Delsarte–Yudin bounds for 48 axes on ℝP² with the long-range repulsion −r^(3/2)

N = 48 undirected axes in ℝ³ act as classical particles. Two at an angle θ have the distance r = sin θ. The energy E sums −r^(3/2) over all 1128 pairs, and E₀ is its minimum.

Bounds are rounded outwards (lower ones down, upper ones up). Gaps come from the printed bounds, and shares of the gap are rounded so that they add up.

With t = cos²θ, a pair has f(t) = −(1 − t)^(3/4). The zonal polynomials of ℝP² are P₁ = (3t − 1)/2, P₂ = (35t² − 30t + 3)/8, P₃ = (231t³ − 315t² + 105t − 5)/16, P₄ = (6435t⁴ − 12012t³ + 6930t² − 1260t + 35)/128, P₅ = (46189t⁵ − 109395t⁴ + 90090t³ − 30030t² + 3465t − 63)/256, P₆ = (676039t⁶ − 1939938t⁵ + 2078505t⁴ − 1021020t³ + 225225t² − 18018t + 231)/1024, … By the addition theorem, each structure factor S_k = 1 + (1/24) Σ_pairs P_k(t) is a sum of squares. For h = Σ c_k P_k,
E = 1152 c₀ − 24 h(1) + Σ_pairs (f − h) + 24 Σ_(k≥1) c_k S_k,
so E₀ ≥ 1152 c₀ − 24 h(1) if h ≤ f and c₁, c₂, … ≥ 0.

Where should h touch f? The uniform moments are ⟨t^j⟩ = 1/3, 1/5, 1/7, 1/9, 1/11, 1/13, 1/15, 1/17, 1/19, … If S₁ to S_m vanished, a particle's 47 partners would have Σ t^j = 48⟨t^j⟩ − 1 = 15, 43/5, 41/7, 13/3, 37/11, 35/13, 11/5, 31/17, 29/19, … up to j = m. Rule m, the Gauss or Radau quadrature for these sums, puts w partners at each root t of a polynomial. As f's derivatives are nonnegative, its Hermite interpolant there is an h ≤ f. Each has c_k ≥ 0, and proves E₀ ≥ 24 Σ w f. The last column is the rule's own 1 + Σ w P_(m+1)(t), which no real configuration can make negative. All entries are calculated from the unrounded t and w.
m | polynomial | t (w) | f(t) | lower bound | S_(m+1)
1 | 47t − 15 | 0.319 (47) | −0.7495 | −845.5 | −17
2 | t(75t − 43) | 0 (20.84), 0.573 (26.16) | −1.000, −0.5279 | −831.58 | −13
3 | 245t² − 200t + 19 | 0.110 (30.51), 0.707 (16.49) | −0.9165, −0.3987 | −828.88 | −11
4 | t(399t² − 420t + 85) | 0 (13.25), 0.273 (22.33), 0.779 (11.41) | −1.000, −0.7870, −0.3221 | −828.121 | −9.0
5 | 2541t³ − 3255t² + 1015t − 45 | 0.053 (21.67), 0.408 (16.79), 0.820 (8.54) | −0.9600, −0.6752, −0.2759 | −827.873 | −7.1
6 | t(3861t³ − 5775t² + 2415t − 245) | 0 (9.55), 0.150 (17.5), 0.503 (13.04), 0.843 (6.91) | −1.000, −0.8855, −0.5920, −0.2493 | −827.7897 | −4.8
7 | 10725t⁴ − 18018t³ + 9240t² − 1470t + 35 | 0.029 (16.1), 0.238 (14.16), 0.560 (10.63), 0.853 (6.11) | −0.9784, −0.8156, −0.5403, −0.2369 | −827.76654 | −1.5
8 | t(12155t⁴ − 21450t³ + 12012t² − 2310t + 105) | 0 (5.94), 0.065 (12.72), 0.271 (12.43), 0.573 (9.93), 0.855 (5.97) | −1.000, −0.9509, −0.7886, −0.5280, −0.2348 | −827.76405 | 5.7
At m = 9, the rule has a root outside (0, 1). Rule 8 has S₁₀ = 5.6, S₁₁ = −6.2, S₁₂ = 3.1, S₁₃ = −0.97, S₁₄ = 1.4.

For an explicit h of degree 5, round the nodes to 0.05, 0.05, 0.4, 0.4, 0.8, 0.8 (doubled where h is tangent). Calculated unrounded and shown to 6 decimals, f's divided differences are
order 0: −0.962261, −0.962261, −0.681732, −0.681732, −0.29907, −0.29907
order 1: 0.759679, 0.801511, 0.852165, 0.956655, 1.121512
order 2: 0.11952, 0.144723, 0.261225, 0.412142
order 3: 0.07201, 0.155336, 0.377292
order 4: 0.111102, 0.295942
order 5: 0.246454
h = −0.962261 + 0.759679(t − 0.05) + 0.11952(t − 0.05)² + 0.07201(t − 0.05)²(t − 0.4) + 0.111102(t − 0.05)²(t − 0.4)² + 0.246454(t − 0.05)²(t − 0.4)²(t − 0.8)
= −1.000052 + 0.752436t + 0.058209t² + 0.20923t³ − 0.307869t⁴ + 0.246454t⁵
= −0.719511 + 0.5963 P₁ + 0.057904 P₂ + 0.016861 P₃ + 0.005487 P₄ + 0.001366 P₅.
Here f − h = (t − 0.05)²(t − 0.4)²(t − 0.8)² f⁽⁶⁾(ξ)/720 ≥ 0, h(1) = −0.04159 and E₀ ≥ −827.88.

Rule 8 violates S₁₁ ≥ 0. Linear programs go further, with h ≤ f proved in interval arithmetic.
degree | k > 8 held at S_k ≈ 0 | nearest shells t (w) with w ≥ 0.01, uncertified | lower bound | next S_k ≤ −0.002 (k ≤ 26) | seconds
11 | 11 | 0.294 (10.33), 0.577 (9.65), 0.855 (5.94) | −827.76374 | S₁₂ = −4.6 | 0.07
12 | 11, 12 | 0.372 (5.03), 0.585 (8.96), 0.856 (5.91) | −827.76341 | S₁₃ = −3.4 | 0.08
13 | 11, 12, 13 | 0.464 (4.36), 0.598 (7.31), 0.856 (5.87) | −827.76314 | S₁₄ = −2.1 | 0.08
14 | 11, 12, 13, 14 | 0.508 (5.69), 0.614 (5.36), 0.856 (5.84) | −827.76300 | S₁₅ = −0.10 | 0.08
26 | 11, 12, 13, 14, 17, 21, 22, 23, 26 | 0.522 (4.03), 0.617 (4.97), 0.856 (5.84) | −827.76299 | – | 0.1

The best of 1000 numerical descents has, numerically, the point group Th and 5 kinds of site (12 + 12 + 12 + 6 + 6), with t from 2×10⁻⁶ to 0.874. Its verified energy gives −827.76299 ≤ E₀ ≤ −827.75877. Random positions average −810.90, so the correlation energy (the amount that the upper bound saves) is 16.86. Relative to the correlation energy, the gap is 105% at degree 1, 23% at 2, 6.7% at 3, 2.1% at 4, 0.68% at 5, 0.18% at 6, 0.046% at 7, 0.031% at 8, 0.029% at 11, 0.028% at 12, 0.026% at 13, 0.025% at 14 and 0.025% at 26.

Of the remaining gap of 0.00422, Σ (f − h) supplies 25.1% (all shares are uncertified, and from unrounded values). Here the trial's pairs are assigned to the relaxed optimum's nearest shell in t, for the first 7 of 10:
r | partners, relaxed | partners, trial | share of gap
0.379 | 5.84 | 6.13 | 24.3%
0.619 | 4.97 | 4.75 | 0.2%
0.691 | 4.03 | 3.25 | under 0.1%
0.710 | 1.99 | 3 | 0.2%
0.853 | 8.88 | 8.5 | 0.3%
0.905 | 4.18 | 3.25 | under 0.1%
0.933 | 1.98 | 2.75 | under 0.1%
The S_k supply 74.9%, with 11.0% from those that the next table leaves out. Forbidding P_k at degree 26 adds the last column to the relative gap. A 0 means zero within the solvers' tolerance.
k | c_k | relaxed S_k | trial S_k | share of gap | loss
1 | 0.598 | 0 | 0 | 0% | 1400%
2 | 0.0603 | 0 | 3.6×10⁻⁶ | 0.1% | 84%
6 | 0.00140 | 0 | 0.019 | 15.3% | 0.51%
7 | 0.000469 | 0 | 0.099 | 26.3% | 0.14%
8 | 0.000100 | 0 | 0.36 | 20.5% | 0.0053%
9 | 0 | 7.1 | 6.2 | 0% | 0
10 | 0 | 0.69 | 0.70 | 0% | 0
11 | 1.65×10⁻⁵ | 0 | 0.18 | 1.7% | 0.0033%

No slack term can exceed the gap, so a ground state has every r ≥ 0.18 (by interval bounds on the last f − h; the trial's least is 0.355) and S₁ ≤ 0.00422/(24c₁) ≤ 0.00030.